Bottom of the lowest band, from local energies, in a face-centred cubic lattice with space group F432

A particle in the infinite continuum has H = −∇² + V, where

V = −4 C₁ + 0.5 C₂
C₁ = cos x cos y cos z
C₂ = sin 5x sin 3y sin z − sin 5x sin y sin 3z + cyclic

Lengths are in units of a/2π and energies of (2πħ/a)²/2m, for a cube of side a. Reciprocal vectors G = (h, j, l) have integer entries that are all even or all odd, and |G|² = h² + j² + l². Bound the least energy E₀, which is measured from V's mean. “+ cyclic” adds the two images, under x → y → z → x, of all the terms before it in its sum.

Bounds are rounded outwards (lower ones down, upper ones up). Percentages come from the printed numbers.

Term by term V ≥ −(4×1 + 0.5×6) = −7, and subdividing the cell proves V ≥ v = −4.01. To improve on E₀ ≥ −4.01, write H = (∇ + ∇S)†·(∇ + ∇S) + ε, with S real and periodic. Here ε = V + ∇²S − |∇S|² is the local energy of exp(−S). The first term is nonnegative and annihilates exp(−S), so min ε ≤ E₀ ≤ max ε (Barta).

Build S from C₁. Each symmetrized wave C below has −∇²C = tC, so its coefficient in ∇Cᵢ·∇Cⱼ is that in CᵢCⱼ times (tᵢ + tⱼ − t)/2.

wave | t | size at most
C₁ | 3 | 1
C₂ | 35 | 6
C₃ = cos 2x + cos 2y + cos 2z | 4 | 3
C₄ = cos(2x + 2y) + cos(2x − 2y) + cyclic | 8 | 6
C₅ = cos 2x cos 2y cos 2z | 12 | 1

C₁² = 1/8 + (1/8) C₃ + (1/16) C₄ + (1/8) C₅, so |∇C₁|² = 3/8 + (1/8) C₃ − (1/16) C₄ − (3/8) C₅

For S = s₁C₁, ε has mean −0.375 s₁², and its terms include C₁ times −4 − 3 s₁ and C₂ times 0.5.

The coefficient −4/3 would make ∇²S cancel those terms of V. Tuned for a term-by-term estimate, S = −C₁ gives
ε = −0.375 − C₁ + 0.5 C₂ − 0.125 C₃ + 0.0625 C₄ + 0.375 C₅.
The waves add up to at most 5.1250 in size, so E₀ ≥ −5.500, which is no better than v.

Tuned for the true minimum, S = −0.77 C₁ gives
ε = −0.2223375 − 1.69 C₁ + 0.5 C₂ − 0.0741125 C₃ + 0.03705625 C₄ + 0.2223375 C₅.
At (0, 0, 0), ε ≈ −1.690, and subdivision proves −1.714 ≤ ε ≤ 1.70 everywhere.

Since min ε is concave in S, it can be maximized numerically, and then proved by subdivision. The listed waves join S in order of their terms' sizes in the last ε above. The shortfall is measured from the upper end of −0.7073794 ≤ E₀ ≤ −0.7073793, which Ritz's method and a Schur complement give in 454 fully symmetric functions (the ground state is positive, so it has that symmetry).

waves in S | rounded coefficient of C₁ | E₀ ≥ | relative shortfall | time
C₁ | −0.76 | −1.712 | 142% | 0.8 s
+ C₂, C₃ | −0.97 | −1.078 | 52% | 0.6 s
+ C₄, C₅ | −1.2 | −0.856 | 21% | 0.7 s
+ 5 more from the previous row's ε | −1.3 | −0.751 | 6.2% | 0.8 s

Second-order perturbation theory gives −4²×(1/8)/3 − 0.5²×(3/4)/35 ≈ −0.6720, which is provably too high, by about 5.0% of |E₀|.

Scale V by λ, and compare the first row's bound and relative shortfall with those of the Schur complement on the 15 functions of least t, which lowers λV among the rest to a floor proved afresh for each λ. Barta's bounds use the unrounded coefficients.

λ | E₀ at most | floor of λV | rounded coefficient in S | Barta | Schur
1 | −0.7073793 | −4.01 | −0.76 | −1.712 (142%) | −0.7073852 (0.00083%)
4 | −8.12712 | −16.1 | −2.4 | −9.13 (12%) | −8.12775 (0.0078%)
16 | −47.6 | −64.1 | −5.3 | −48.7 (2.3%) | −48.7 (2.3%)

The Schur bound is at least as high at each of these depths.